A spin glass with unequal bonds on the kagome lattice, repeating every 12 sites

The infinite kagome lattice consists of the integer points (x, y) with x and y not both even, with metric R² = x² + xy + y². Spins σ = ±1 have H = −Σ J σσ′, with bonds on the pairs at R² = 1. The couplings have periods (4,0) and (0,4). A cell's sites are a (1,0), b (3,0), c (0,1), d (1,1), e (2,1), f (3,1), g (1,2), h (3,2), i (0,3), j (1,3), k (2,3), l (3,3). Two letters name a bond, which may cross into the next cell. Unless listed, J = 1.

Sample 1: J = −1 on ac, ad, ak, be, jk; J = −2 on hl; J = 2 on aj, fh; J = −3 on bl, de; J = 3 on bf, bi, dg, eg, ij.
Sample 2: J = −1 on ad, cd, de, eg, gj; J = 2 on ij, il; J = −3 on aj, hk, hl; J = 3 on ac, ak, be, ch.
Sample 3: J = −1 on ad, ak, cd, fh, jk; J = −2 on aj, cf, il; J = 2 on bl, eg, gj; J = 3 on gi.
Sample 4: J = −1 on ak, bl; J = −2 on ad, ef; J = 2 on ac, bi, hk, ij; J = 3 on bf, cd, gi, hl, jk.

Bound each sample's ground-state energy per cell, E₀, over all configurations of the infinite lattice.

Per cell, E = −S + 2W, where S is the sum of the strengths |J|, and W is that sum over the broken (positive) terms. A loop with a negative product of J is frustrated: it must break a bond. If such loops are weighted so that those through each term add to at most its strength, their total weight is at most W. Those tried here repeat no letter, and loops must close in the infinite lattice.

Sample 1 has S = 41. Its shortest candidates have 3 terms (bef, bil, deg, hkl), and the best weights give W ≥ 6. Breaking be, de, hk, il in every cell would pay for these, but gives acfbij no break. Allowing up to 6, 7 terms (8, 20 candidates) gives 7, 8.
The certificate puts weight 3 on deg; 1 on bef, bil, hkl, achfbij, adcfbij. So E₀ ≥ −41 + 2·8 = −25.
Setting σ = +1 only on d, k, l breaks ac, be, cd, dg, hk, il, so W = 8 and E₀ = −25. The shortest loops proved 75% of W. A ground state can break terms with spare strength only at zero density, and here these are ak, bl, fh, gi, gj, hl, ij, jk.

Sample 2 has S = 40. Its shortest candidates have 3 terms (ajk, gij), and the best weights give W ≥ 2. Breaking gi, jk in every cell would pay for these, but gives acfbij no break. Allowing up to 6 terms (4 candidates) gives 3.
The certificate puts weight 1 on ajk, gij, acfbij. So E₀ ≥ −40 + 2·3 = −34.
Setting σ = +1 only on d, g, i, k, l, and reversing all spins with each step of (0,4), breaks ij, jk, so W = 3 and E₀ = −34. The shortest loops proved 67% of W. Strength is spare on ac, ad, aj, ak, be, bl, cd, ch, de, dg, ef, eg, fh, hk, hl, il, kl.

Sample 3 has S = 32. Its shortest candidates have 3 terms (ajk, bil), and the best weights give W ≥ 2. Breaking ak, bi in every cell would pay for these, but gives acfblij no break. Allowing up to 7 terms (8 candidates) gives 3.
The certificate puts weight 1 on ajk, bil, acfblij. So E₀ ≥ −32 + 2·3 = −26.
Setting σ = +1 only on a, c, h, k, l breaks ak, bl, so W = 3 and E₀ = −26. The shortest loops proved 67% of W. Strength is spare on ad, be, cd, cf, ch, de, dg, ef, eg, fh, gi, gj, hk, hl, kl.

Sample 4 has S = 40. Its shortest candidates have 3 terms (acd, ajk, bef, bil), and the best weights give W ≥ 5. Breaking ac, aj, be, bl in every cell would pay for these, but gives efhkjg no break. Allowing up to 6 terms (6 candidates) gives 6.
The certificate puts weight 2 on acd; 1 on ajk, bef, bil, efhkjg. So E₀ ≥ −40 + 2·6 = −28.
Setting σ = +1 on the whole cell breaks ad, ak, bl, ef, so W = 6 and E₀ = −28. The shortest loops proved 83% of W. Strength is spare on bf, bi, cd, cf, ch, de, dg, gi, hk, hl, ij, jk, kl.

All this took 0.1 s.